Raising a lower bound with cutting planes, one fixed square at a time: 6 electrons in 5 orbitals of the anion [NH-]C=NCCl

The anion C₂H₄ClN₂⁻ (SMILES [NH-]C=NCCl, with its heavy atoms numbered from the left). Bond lengths in Å: N1–C2 1.28; N3–C4 1.31; C4–Cl 2.13. We keep 6 electrons in 5 localized RHF/6-31G* orbitals, and freeze the other 42. Filled in the mean field: 1 = sp(N1), 2 = π(N3–C4), 3 = π(N1–C2). Empty: 4 = σ*(N3–C4–Cl), 5 = π*(N1–C2).

Let a_p and b_p remove an up and a down electron from orbital p, and E_pq = a_p†a_q + b_p†b_q. Then H = Σ h_pq E_pq + ½ Σ (pq|rs) (E_pq E_rs − δ_qr E_ps) is defined by these rounded integrals, with h_pq = h_qp and (pq|rs) = (qp|rs) = (rs|pq). Any others are set to zero. That can drop small repulsion integrals, apart from their mean field, which we add to h. With that and the rounding, this H is only a model of the active space. Energies are in millihartree.
h11 = −2434, h22 = −1680, h33 = −2211, h44 = −944, h55 = −1755, h12 = −3, h13 = 1, h14 = −6, h23 = −70, h24 = 201, h25 = 93, h34 = −98, h35 = −222, h45 = −70
(11|11) = 735, (11|22) = 196, (11|33) = 500, (11|44) = 151, (11|55) = 417, (22|22) = 524, (22|33) = 250, (22|44) = 399, (22|55) = 335, (33|33) = 517, (33|44) = 184, (33|55) = 465, (44|44) = 497, (44|55) = 232, (55|55) = 508
(13|13) = 43, (15|15) = 30, (23|23) = 10, (24|24) = 87, (25|25) = 49, (34|34) = 8, (35|35) = 126, (45|45) = 13
(11|14) = 3, (11|23) = −8, (11|24) = −27, (11|25) = −45, (11|34) = 41, (11|35) = 144, (11|45) = 27, (22|23) = −3, (22|24) = −78, (22|25) = 73, (22|34) = −9, (22|35) = −57, (22|45) = −47, (33|14) = 2, (33|23) = 11, (33|24) = −35, (33|25) = −53, (33|34) = 34, (33|35) = 67, (33|45) = 19, (44|23) = −16, (44|24) = 48, (44|25) = 52, (44|34) = −29, (44|35) = −33, (44|45) = −18, (55|23) = 25, (55|24) = −56, (55|25) = −45, (55|34) = 21, (55|35) = −19
(12|13) = −5, (12|15) = −5, (13|14) = 6, (13|15) = 34, (14|15) = 5, (23|24) = −5, (23|25) = −14, (23|35) = −24, (24|25) = −22, (24|34) = −13, (24|35) = 8, (24|45) = 22, (25|34) = −5, (25|35) = 4, (25|45) = −20, (34|35) = 18, (34|45) = 2, (35|45) = 15

E₀ is the lowest energy of this finite-basis H for 6 electrons with total spin 0. ⟨H⟩ is linear in the moments γ_pq = ⟨E_pq⟩ and Γ(pq|rs) = ⟨E_pq E_rs⟩ − δ_qr γ_ps, the spin-free one- and two-electron reduced density matrices (RDMs). As H is real, we can take the state to be real, with γ_pq = γ_qp and Γ(pq|rs) = Γ(rs|pq) = Γ(qp|sr). Minimizing ⟨H⟩ over all values of the moments that meet a chosen set of necessary conditions is a semidefinite program, and gives a lower bound (the variational 2-RDM method, or bootstrap).

Our operators are the excitations E_pq, the triplet excitations M_pq = √6 b_p†a_q, the singlet pairs S_pq = b_q a_p + b_p a_q, the triplet pairs T_pq = √6 a_q a_p, the hole pairs S† and T†, and c_p = √2 a_p and c†. The square roots only clear fractions. Averaging a state over all directions of its spin leaves γ and Γ unchanged, so we always do so, for trial states too. Then γ and Γ determine the averages of our operators' products. Normal ordering gives
⟨S_pq†S_rs⟩ = Γ(pr|qs) + Γ(ps|qr)
For holes, add 2δ_pq w_rs + 2δ_rs w_pq − δ_ps w_rq − δ_rq w_ps to each Γ(pq|rs), where w = δ − γ.

The N-representability conditions that we impose are:
- Sum rules, two for the number of electrons and one for the total spin: Σ γ_pp = 6, Σ_r Γ(pq|rr) = 5γ_pq and Σ_r Γ(pr|rq) = −γ_pq.
- Box bounds: 0 ≤ γ_pp ≤ 2, 0 ≤ Γ(pp|qq) ≤ 4, and any other γ is within ±1 and Γ within ±2.
- ⟨A†A⟩ ≥ 0 for each single operator A above.
- The square O†O has ⟨O†O⟩ ≥ 0 for every real combination O of the operators in a chosen basis, so that their moment matrix ⟨A†B⟩ is positive semidefinite. It has a block for each type of operator, and the constant 1 counts as type E. Complete blocks give the P (S, T), Q (S†, T†) and G (E, M) conditions.

This H is small enough to diagonalize, so we do that first. To make a trial state, we take the main kets of the exact lowest state, and optimize and round their amplitudes. This trial state, which we don't normalize, gives an upper bound. In its kets, pq creates the singlet pair a_p†b_q† + a_q†b_p†, and pp creates a_p†b_p†.
ψ = 200|11 22 33⟩ − 31|11 22 55⟩ − 19|11 33 44⟩ − 8|11 22 45⟩ − 7|11 33 55⟩ + 6|11 24 33⟩ − 5|11 22 35⟩ − 5|11 23 44⟩ + 5|11 33 45⟩ − 4|22 33 55⟩ − 3|11 22 34⟩ + 3|11 25 34⟩ + 3|11 44 55⟩ − 2|11 22 44⟩ − 2|11 24 55⟩
Its energy is U ≈ −7229.575, and its correlation energy, counted from its first ket, is 34. The orbitals hold 2.00, 1.97, 1.94, 0.03 and 0.06 electrons. By the gap we mean U minus the lower bound, and by a gain or loss a rise or fall of the lower bound. We also solve with complete blocks beforehand, and use that bound and E₀ to judge our progress and decide when to stop.

We start with these operators in the basis:
Complete blocks: E, M, S, T†
The bound is then −7234.96.

Instead of enlarging the basis, we now add cutting planes: single conditions ⟨O†O⟩ ≥ 0, in which O has up to 3 terms with fixed coefficients. The most violated cut on a few operators is the lowest eigenvector of their moment matrix at the minimizer. We also try 1 − θ times that matrix plus θ times the trial state's, which favours an O that nearly annihilates ψ. The eigenvectors are scaled and rounded to integers.

If the square averages to −v at the minimizer and to s in ψ, then moving the minimizer a fraction v/(v + s) of the way to ψ satisfies the cut. So its gain has the ceiling gap × v/(v + s). At each step we search all the operators, in the basis or not, for small sets that give a violated cut, and shortlist up to ten by cheap estimates that use ψ. We make their cuts for θ = 0, 0.5, 0.8 and 0.95, and discard any that the minimizer satisfies. We try the rest by solving again, and keep the best. Those that we show or work through are picked afterwards: the winner, and a random sample that favours cuts from the same set. Choices are made before rounding, and ties or very near ties are broken arbitrarily. Gains, losses and computed bounds follow from the rounded gaps, so a very small gain or loss shows as zero. Moments, matrix entries, weights and other diagnostics are each rounded from unrounded values, so they can disagree in the last digits, or show as zero when small. Numbers are computed in floating point unless they are called proved. Proved bounds are rounded outwards, and the windows between them come from the printed numbers, as do percentages. By the minimizer we mean the optimal moments, taken near their analytic centre if they aren't unique.

The dual solution is a certificate: it writes ⟨H⟩ as the bound plus nonnegative terms, such as weighted squares. A term's slack is its value in ψ, so the slacks add up to the gap and show where the bound, or ψ, falls short. In a tight certificate, an operator's square can therefore have a large weight only if the operator nearly annihilates ψ. A certificate's split into squares isn't unique, so squares that we quote in different places can come from different splits.

Step 1. The gap is 5.38. We try 17 cuts, and show 6.
Terms with most slack, taking at most one from each block: the square of E22 + 0.88 E44 + 0.47 E25 − 2.24 + … with weight 295 has 1.5; the square of S55 + 0.25 S45 + 0.24 S44 − 0.2 S34 + … with weight 77 has 1.0.
The minimizer has Γ(33|33) = 1.918 (1.940 in ψ). For A = S33†, B = S55† and C = S45†,
⟨A†A⟩ = 4 − 4γ33 + 2Γ(33|33) = 0.0972
⟨A†B⟩ = 2Γ(35|35) = −0.630, ⟨B†B⟩ = 4 − 4γ55 + 2Γ(55|55) = 3.85
⟨A†C⟩ = 2Γ(34|35) = −0.162, ⟨B†C⟩ = −2γ45 + 2Γ(45|55) = −0.007, ⟨C†C⟩ = 2 − γ44 − γ55 + Γ(44|55) + Γ(45|54) = 1.92
In ψ, these entries are 0.1062; −0.601, 3.875; −0.1545, 0.005, 1.93.
θ | O | ⟨O†O⟩ | in ψ | ceiling | gain
0 | 12A + 2B + C | −2.8 | 0.19 | 5.0 | 0.17
0.8 | 13A + 2B + C | −3.3 | 0.13 | 5.2 | 0.17
0.8 | 8 S11† + 5 S33† + S55† | −4.5 | 0.34 | 5.0 | 0.91
0 | 3 S11† + 2 S35† | −0.13 | 0.022 | 4.6 | 0.11
0 | 20 S11† + S55† | −2.3 | 1.4 | 3.3 | 0.12
0.5 | 5 S33† + 3 S22† + S55† | −1.6 | 0.62 | 3.9 | 0.26
We keep the square of 8 S11† + 5 S33† + S55†. To see why S33† and S55† go together, note that S33†|11 22 55⟩ = S55†|11 22 33⟩. These kets have amplitudes −31 and 200 in ψ, so they cancel in S33† + 0.15 S55†. Its square averages to 0.013 in ψ, against 0.11 for S33† alone.

Step 2. The gap is 4.47. We try 18 cuts, and show 7.
The minimizer has Γ(25|25) = −0.14 (−0.07 in ψ; coefficient 49 in ⟨H⟩, counting every term with this moment) and Γ(23|23) = −0.003 (0.008 in ψ; coefficient 10 in ⟨H⟩). For A = S33†, B = S22† and C = S55†,
⟨A†A⟩ = 4 − 4γ33 + 2Γ(33|33) = 0.1097
⟨A†B⟩ = 2Γ(23|23) = −0.0062, ⟨B†B⟩ = 4 − 4γ22 + 2Γ(22|22) = 0.05
⟨A†C⟩ = 2Γ(35|35) = −0.6265, ⟨B†C⟩ = 2Γ(25|25) = −0.283, ⟨C†C⟩ = 4 − 4γ55 + 2Γ(55|55) = 3.86
In ψ, these entries are 0.1062; 0.0167, 0.045; −0.601, −0.135, 3.875.
θ | O | ⟨O†O⟩ | in ψ | ceiling | gain
0 | 5A + 4B + C | −1.4 | 0.83 | 2.81 | 0.12
0.5 | 5A + 3B + C | −1.1 | 0.62 | 2.86 | 0.12
0.8 | 6A + 2B + C | −0.79 | 0.53 | 2.68 | 0.07
0.95 | 6A + B + C | −0.30 | 0.46 | 1.76 | 0.02
0.5 | 3 S11† + 2 S35† + S24† | −0.20 | 0.019 | 4.1 | 0.11
0.8 | 2 S11† + S35† | −0.050 | 0.0062 | 4.0 | 0.17
0.5 | 18 S22† + 2 S44† + S55† | −4.7 | 2.5 | 2.92 | 0.22
We keep the square of 18 S22† + 2 S44† + S55†. Note that S22†|11 33 44⟩ = S44†|11 22 33⟩. These kets have amplitudes −19 and 200 in ψ, so they cancel in S22† + 0.095 S44†. Its square averages to 0.010 in ψ, against 0.045 for S22† alone.

Step 3. The gap is 4.25. We try 14 cuts, and show 7.
The minimizer has Γ(13|15) = −0.008 (−0.001 in ψ; coefficient 68 in ⟨H⟩) and γ55 = 0.065 (0.056 in ψ). For A = S11† and B = S35†,
⟨A†A⟩ = 4 − 4γ11 + 2Γ(11|11) = 0.0028
⟨A†B⟩ = 2Γ(13|15) = −0.016, ⟨B†B⟩ = 2 − γ33 − γ55 + Γ(33|55) + Γ(35|53) = 0.008
In ψ, these entries are 0.00153; −0.0019, 0.0077.
θ | O | ⟨O†O⟩ | in ψ | ceiling | gain
0 | A + B | −0.021 | 0.0054 | 3.4 | 0.13
0.5 | 3A + 2B | −0.13 | 0.022 | 3.6 | 0.15
0.8 | 2A + B | −0.045 | 0.0062 | 3.7 | 0.16
0.95 | 3A + B | −0.063 | 0.010 | 3.7 | 0.14
0.8 | 6 S33† + 2 S22† + S55† | −0.21 | 0.53 | 1.21 | 0.01
0.8 | 26 S35† − 4 S22† − S55† | −0.10 | 4.2 | 0.10 | 0.00
0.5 | 3 S35† + 2 S25† | −0.032 | 0.055 | 1.56 | 0.05
We keep the square of 2 S11† + S35†. Since S35† puts an electron into the nearly full π(N1–C2), it nearly annihilates ψ, and its square averages to only 0.0077 there.

Step 4. The gap is 4.09. We try 14 cuts, and show 5.
Slack in each block or other part of the certificate, leaving out any that rounds to zero: E 1.86, M 0.89, S 0.78, cuts 0.40, T† 0.16.
The minimizer has Γ(23|23) = −0.002 (0.008 in ψ; coefficient 10 in ⟨H⟩) and Γ(25|25) = −0.12 (−0.07 in ψ; coefficient 49 in ⟨H⟩). For A = S33†, B = S22† and C = S55†,
⟨A†A⟩ = 4 − 4γ33 + 2Γ(33|33) = 0.116
⟨A†B⟩ = 2Γ(23|23) = −0.0046, ⟨B†B⟩ = 4 − 4γ22 + 2Γ(22|22) = 0.058
⟨A†C⟩ = 2Γ(35|35) = −0.6255, ⟨B†C⟩ = 2Γ(25|25) = −0.239, ⟨C†C⟩ = 4 − 4γ55 + 2Γ(55|55) = 3.864
In ψ, these entries are 0.1062; 0.0167, 0.045; −0.601, −0.135, 3.875.
θ | O | ⟨O†O⟩ | in ψ | ceiling | gain
0 | 5A + 4B + C | −0.66 | 0.83 | 1.81 | 0.02
0.5 | 5A + 3B + C | −0.54 | 0.62 | 1.90 | 0.03
0.8 | 6A + 2B + C | −0.30 | 0.53 | 1.48 | 0.01
0.5 | 4 S11† − 2 S25† + S34† | −0.12 | 0.11 | 2.13 | 0.03
0 | 4 S35† + 3 S25† | −0.070 | 0.12 | 1.51 | 0.05
We keep the square of 4 S35† + 3 S25†. Since S25† puts an electron into the nearly full π(N3–C4), it nearly annihilates ψ, and its square averages to only 0.023 there.

Step 5. The gap is 4.04. We try 14 cuts, and show 5.
The minimizer has Γ(11|35) = −0.098 (−0.080 in ψ; coefficient 288 in ⟨H⟩) and Γ(11|33) = 3.869 (3.885 in ψ). For A = S13† and B = S15†,
⟨A†A⟩ = 2 − γ11 − γ33 + Γ(11|33) + Γ(13|31) = 0
⟨A†B⟩ = −γ35 + Γ(11|35) + Γ(13|51) = −0.0009, ⟨B†B⟩ = 2 − γ11 − γ55 + Γ(11|55) + Γ(15|51) = 0.0002
In ψ, these entries are 0; 0, 0.
θ | O | ⟨O†O⟩ | in ψ | ceiling | gain
0 | A + B | −0.0016 | 0 | 4.0 | 0.02
0 | 3 S11† − 3 S25† + 2 S34† | −0.16 | 0.26 | 1.54 | 0.03
0 | 3 S13† − 2 S14† | −0.010 | 0.0031 | 3.1 | 0.01
0.5 | 5 S33† + 3 S22† + S55† | −0.81 | 0.62 | 2.29 | 0.07
0.5 | 22 S35† − 5 S22† − S55† | −0.56 | 3.6 | 0.54 | 0.01
We keep the square of 5 S33† + 3 S22† + S55†.

Step 6. The gap is 3.97. We try 13 cuts, and show 6.
Terms with most slack: the square of E22 + 0.91 E44 + 0.6 E25 − 2.12 + … with weight 194 has 0.8; the square of M55 + 0.83 M35 + 0.66 M54 + 0.56 M45 + … with weight 19 has 0.5; the square of S55 + 0.53 S44 + 0.36 S24 − 0.2 S35 + … with weight 65 has 0.35.
The minimizer has Γ(13|14) = −0.006 (0.000 in ψ; coefficient 12 in ⟨H⟩) and Γ(13|15) = −0.0024 (−0.0010 in ψ; coefficient 68 in ⟨H⟩). For A = S11†, B = S35† and C = S34†,
⟨A†A⟩ = 4 − 4γ11 + 2Γ(11|11) = 0.0028
⟨A†B⟩ = 2Γ(13|15) = −0.0049, ⟨B†B⟩ = 2 − γ33 − γ55 + Γ(33|55) + Γ(35|53) = 0.0085
⟨A†C⟩ = 2Γ(13|14) = −0.0124, ⟨B†C⟩ = −γ45 + Γ(33|45) + Γ(34|53) = −0.0095, ⟨C†C⟩ = 2 − γ33 − γ44 + Γ(33|44) + Γ(34|43) = 0.048
In ψ, these entries are 0.0015; −0.0019, 0.0077; 0, −0.0133, 0.053.
θ | O | ⟨O†O⟩ | in ψ | ceiling | gain
0 | 3A + 2B + C | −0.064 | 0.021 | 3.0 | 0.03
0.5 | 4A + 3B + C | −0.10 | 0.021 | 3.3 | 0.04
0.8 | 5A + 3B + C | −0.13 | 0.023 | 3.4 | 0.05
0.95 | 7A + 4B + C | −0.20 | 0.037 | 3.4 | 0.05
0 | 11 S35† − 9 S22† − S44† | −0.31 | 2.1 | 0.51 | 0.00
0.5 | 21 S35† − 5 S22† − S55† | −0.93 | 3.5 | 0.83 | 0.01
We keep the square of 7 S11† + 4 S35† + S34†.

Step 7. The gap is 3.92. We try 11 cuts, and show 5.
The minimizer has Γ(11|35) = −0.101 (−0.080 in ψ; coefficient 288 in ⟨H⟩) and Γ(11|33) = 3.869 (3.885 in ψ). For A = S13† and B = S15†,
⟨A†A⟩ = 2 − γ11 − γ33 + Γ(11|33) + Γ(13|31) = 0
⟨A†B⟩ = −γ35 + Γ(11|35) + Γ(13|51) = −0.00092, ⟨B†B⟩ = 2 − γ11 − γ55 + Γ(11|55) + Γ(15|51) = 0.00007
In ψ, these entries are 0; 0, 0.
θ | O | ⟨O†O⟩ | in ψ | ceiling | gain
0 | A + B | −0.0018 | 0 | 3.9 | 0.02
0 | 3 S11† + 2 S24† | −0.030 | 0.045 | 1.57 | 0.00
0.8 | 4 S13† − S14† | −0.0057 | 0.00077 | 3.5 | 0.01
0 | 4 S35† − S22† + S33† | −0.017 | 0.11 | 0.52 | 0.01
0.5 | 21 S35† − 5 S22† − S55† | −0.84 | 3.5 | 0.76 | 0.01
We keep the square of S13† + S15†.

With 7 cuts, the bound is −7233.48 and the gap is 3.90. We stop here, because our limited search finds no candidate that gains much, though a wider one might. These are the cuts' weights in the final certificate, and what each is now worth:
step | gain when added | weight now | loss if removed now
1 | 0.91 | 0.29 | 0.83
2 | 0.22 | 0.088 | 0.09
3 | 0.16 | 2.8 | 0.01
4 | 0.05 | 2.2 | 0.09
5 | 0.07 | 0.22 | 0.07
6 | 0.05 | 0.39 | 0.05
7 | 0.02 | 24 | 0.02
Putting the cuts' terms into the basis instead (10 more operators), so that the solver can choose the coefficients, leaves a gap of 2.932.

For comparison, we can always take the most violated cut that we find, with θ = 0. To offset the factors √6, we divide the violations in blocks M, T and T† by 3 before comparing them. That gives these cuts and gaps: 5 S11† + 5 S33† + S55† → 4.54; 5 S33† + 4 S22† + S55† → 4.45; S11† + S35† → 4.28; 4 S11† − 3 S25† + 2 S34† → 4.24; 18 S22† + 2 S44† + S55† → 4.14; 11 S11† + 4 S33† + S55† → 4.01; 4 S35† + 3 S25† → 3.93. After as many cuts, the search above had 3.90.

Completing every block, which gives all of P, Q and G, would leave a gap of 2.503. Adding the T1 and T2 conditions as well, ⟨O†O + OO†⟩ ≥ 0 for every cubic O, would leave 0.465.

The sum-of-squares certificate for the conditions that we chose, rounded to rational numbers and verified in exact arithmetic, proves E₀ ≥ −7233.47.

With the trial state, we have proved −7233.47 ≤ E₀ ≤ −7229.57, a window of 3.90, or 11% of ψ's correlation energy. Our earlier diagonalization gave E₀ ≈ −7230.04, so the lower bound is off by 3.43 and the upper by 0.47.